A ring of 21 squares around 1/4 of a flux quantum

A B C D E ·
F G ○ ○ H ·
I ○ ○ ○ J K
L M N O P ·
Q R S T U ·

A flux f = 1/4 threads the hole ○, and the lettered unit squares are field-free, with Neumann walls. Bound the lowest eigenvalue λ₁ of the continuum magnetic Laplacian.

Bounds, including those on the difference between two levels, are rounded outwards (lower ones down, upper ones up). Gaps and that difference come from the printed bounds.

For an upper bound, let ψ have constant modulus, and let its phase change only across the strips from the hole to the outside: C, D, H and I of length 1; BG, FG, JK, MR, NS and OT of length 2. They cross at right angles in G, and add like resistors, to Σ1/length = 7, so λ₁ ≤ (π/2)²/(21×7) ≤ 0.0168.

From below, split ψ into its means on the squares and a remainder, which costs at least π². That gives 1/λ₁ ≤ 1/a + 1/π², where a is the lowest level of the squares' graph Laplacian, with the phase π/2 on LM and QR. Less 0.0101, that matrix has these Gaussian pivots:

square | neighbours | diagonal | pivot
A | B F | 1.9899 | 1.990
B | A C G | 2.9899 | 2.487
C | B D | 1.9899 | 1.588
D | C E | 1.9899 | 1.360
E | D H | 1.9899 | 1.255
F | A G I | 2.9899 | 2.341
G | B F | 1.9899 | 0.700
H | E J | 1.9899 | 1.139
I | F L | 1.9899 | 1.100
J | H K P | 2.9899 | 2.089
K | J | 0.9899 | 0.511
L | I M Q | 2.9899 | 2.061
M | L N R | 2.9899 | 2.505
N | M O S | 2.9899 | 2.591
O | N P T | 2.9899 | 2.604
P | J O U | 2.9899 | 1.668
Q | L R | 1.9899 | 1.390
R | M Q S | 2.9899 | 1.428
S | N R T | 2.9899 | 1.414
T | O S U | 2.9899 | 1.354
U | P T | 1.9899 | 0.0013

All 21 are positive, so a > 0.0101 and λ₁ ≥ 0.0100. On Crouzeix–Raviart triangles of diameter h:

h | edges | Liu's bound | linear Ritz | gap/Ritz | time
1 | 142 | 0.0109 | 0.0132 | 17% | 20 ms
1/2 | 536 | 0.01150 | 0.01239 | 7.2% | 30 ms
1/4 | 2080 | 0.01174 | 0.01210 | 3.0% | 50 ms
1/8 | 8192 | 0.01184 | 0.01199 | 1.3% | 0.3 s

Given Liu's bound on a higher level, Lehmann–Goerisch with quartic elements encloses two.

f | graph bound | given | λ₁ | λ₂ | strips' bound
1/10 | 0.00164 | λ₃ ≥ 0.245 | 0.001932 to 0.001933 | 0.1538 to 0.1539 | π²/3675 ≤ 0.00269
1/5 | 0.00654 | λ₃ ≥ 0.28 | 0.007673 to 0.007675 | 0.1263 to 0.1264 | 4π²/3675 ≤ 0.0108
1/4 | 0.0100 | λ₃ ≥ 0.299 | 0.01191 to 0.01192 | 0.1127 to 0.1128 | π²/588 ≤ 0.0168
3/10 | 0.0143 | λ₃ ≥ 0.317 | 0.01698 to 0.01699 | 0.09973 to 0.09974 | 3π²/1225 ≤ 0.0242
2/5 | 0.0245 | λ₃ ≥ 0.351 | 0.02892 to 0.02893 | 0.07703 to 0.07704 | 16π²/3675 ≤ 0.0430
9/20 | 0.0292 | λ₃ ≥ 0.363 | 0.03455 to 0.03457 | 0.06867 to 0.06868 | 27π²/4900 ≤ 0.0544
1/2 | 0.0313 | λ₃ ≥ 0.367 | 0.03720 to 0.03721 | 0.06511 to 0.06513 | π²/147 ≤ 0.0672

At f = 1/2 they avoid crossing by 0.0279 to 0.0280, and the lower quartic state has these probabilities, in percent and uncertified:

2.2 1.4 0.3 0.1 0.8   ·
3.0 2.2   ○   ○ 2.1   ·
4.8   ○   ○   ○ 4.4 4.5
6.8 7.5 7.8 7.3 6.4   ·
7.6 7.9 7.9 7.7 7.3   ·